Slowest relaxation of a stirred mixture of 3 species

N particles react by
2A ⇌ 2B, k = 3 forward, 27 back
A + C ⇌ B + C, k = 2 forward, 6 back
at rates k·nn′/N, or k·n(n − 1)/N for like reactants. Bound the master equation's least nonzero decay rate Δ, over all compositions, as N → ∞.

All bounds are rounded outwards (lower ones down, upper ones up). The percentage width comes from the printed bounds.

Write dp/dt = −Hp/N. Detailed balance holds at A:B:C = 3:1:3, so H is similar to a sum of positive terms hᵢⱼ, one for each pair of particles. It conserves n(C). Two particles: H = [[6,−54], [−6,54]] on AA,BB; H = [[2,−6], [−2,6]] on AC,BC; and H = 0 on any other pair. So a pair term has norm 60.

Upper bounds. The fractions obey a′ = −6a² − 2ac + 54b² + 6bc, b′ = 6a² + 2ac − 54b² − 6bc, c′ = 0. Near an equilibrium, linear observables are eigenfunctions up to an error of order 1/√N, so each nonzero eigenvalue x of the linearized dynamics is at least Δ. Among the species present, its matrix is minus the Jacobian. For absent species it is instead minus the rate matrix of one such particle in that background, which counts as lost when a reaction leaves two of them. A search for equilibria with low x gave these examples. By composition A:B:C,
0:0:1 has [[2,−6,0], [−2,6,0], [0,0,0]], x²(x − 8) = 0, so Δ ≤ 8.
3:1:0 has [[9,−27,0], [−9,27,0], [0,0,0]], x²(x − 36) = 0, so Δ ≤ 36.
3:1:18 has [[36,−108,0], [−36,108,0], [0,0,0]]/11, x²(11x − 144) = 0, so Δ ≤ 144/11.
3:1:3 has [[6,−18,0], [−6,18,0], [0,0,0]], x²(x − 24) = 0, so Δ ≤ 24.
3:1:6 has [[24,−72,0], [−24,72,0], [0,0,0]]/5, x²(5x − 96) = 0, so Δ ≤ 96/5.

Lower bounds. H² sums products of pair terms that coincide (≥ 0), share one particle (T) or are disjoint (R ≥ 0). If T + tR ≥ κH for n particles and some fixed t, averaging over the n-subsets of N particles gives T + tR(n − 3)/(N − 3) ≥ κH(N − 2)/(n − 2). For large N the left side is at most H², so Δ ≥ κ/(n − 2). For n = 3, κ is the least generalized eigenvalue away from the zero mode. On the classes of connected states on which H acts:
AAA,ABB: H = [[18,−54], [−18,54]], T = [[216,−648], [−216,648]], κ = 12
AAB,BBB: H = [[6,−162], [−6,162]], T = [[648,−17496], [−648,17496]], κ = 108
AAC,ABC,BBC: H = [[10,−6,−54], [−4,8,−12], [−6,−2,66]], T = [[56,48,−792], [32,48,−576], [−88,−96,1368]], 7κ² − 164κ + 144 = 0, κ = (82 − 2√1429)/7
ACC,BCC: H = [[4,−12], [−4,12]], T = [[32,−96], [−32,96]], κ = 8
So Δ ≥ 0.913.
For n = 4, t = 1, κ is the least generalized eigenvalue away from the zero mode. On the classes of connected states on which H acts:
AAAA,AABB,BBBB: H = [[36,−54,0], [−36,60,−324], [0,−6,324]], T + R = [[1080,−1944,17496], [−1296,3888,−104976], [216,−1944,87480]], κ² − 300κ + 7776 = 0, κ = 150 − 6√409
AAAB,ABBB: H = [[18,−162], [−18,162]], T + R = [[2160,−19440], [−2160,19440]], κ = 120
AAAC,AABC,ABBC,BBBC: H = [[24,−6,−54,0], [−6,16,−12,−162], [−18,−4,68,−18], [0,−6,−2,180]], T + R = [[456,24,−1656,1944], [24,872,−264,−21816], [−552,−88,2328,−3672], [72,−808,−408,23544]], 7κ³ − 1200κ² + 38528κ − 198144 = 0, κ = 6.354
AACC,ABCC,BBCC: H = [[14,−12,−54], [−8,16,−24], [−6,−4,78]], T + R = [[192,−48,−1440], [−32,320,−1632], [−160,−272,3072]], κ² − 53κ + 468 = 0, κ = (53 − √937)/2
ACCC,BCCC: H = [[6,−18], [−6,18]], T + R = [[96,−288], [−96,288]], κ = 16
So Δ ≥ 3.17.

Lower bounds on Δ as n grows. Knabe's version uses only the n-particle gap ε and the pair term's norm, and the other columns are κ/(n − 2):
n | largest matrix | gap ε of H ≥ | Knabe (ε − 60)/(n − 2) | t = 0 | t = 1 | t = 100 | seconds
3 | 3 | 12.53 | none | 0.913 | 0.913 | 0.913 | 0.03
4 | 4 | 17.85 | none | 2.71 | 3.17 | 5.29 | 0.04
5 | 5 | 23.6 | none | 3.69 | 4.37 | 5.86 | 0.04
7 | 7 | 35.54 | none | 4.26 | 5.28 | 5.97 | 0.06
10 | 10 | 53.59 | none | 4.69 | 5.63 | 5.98 | 0.07
15 | 15 | 83.62 | 1.81 | 5.00 | 5.79 | 5.99 | 0.1
25 | 25 | 143.6 | 3.63 | 5.24 | 5.89 | 5.99 | 0.2

So 5.99 ≤ Δ ≤ 8, a width of 25% of the upper bound. A worst state (uncertified) at n = 25, t = 100 has mean composition 72:24:4%, against 0:0:100% for the best equilibrium above.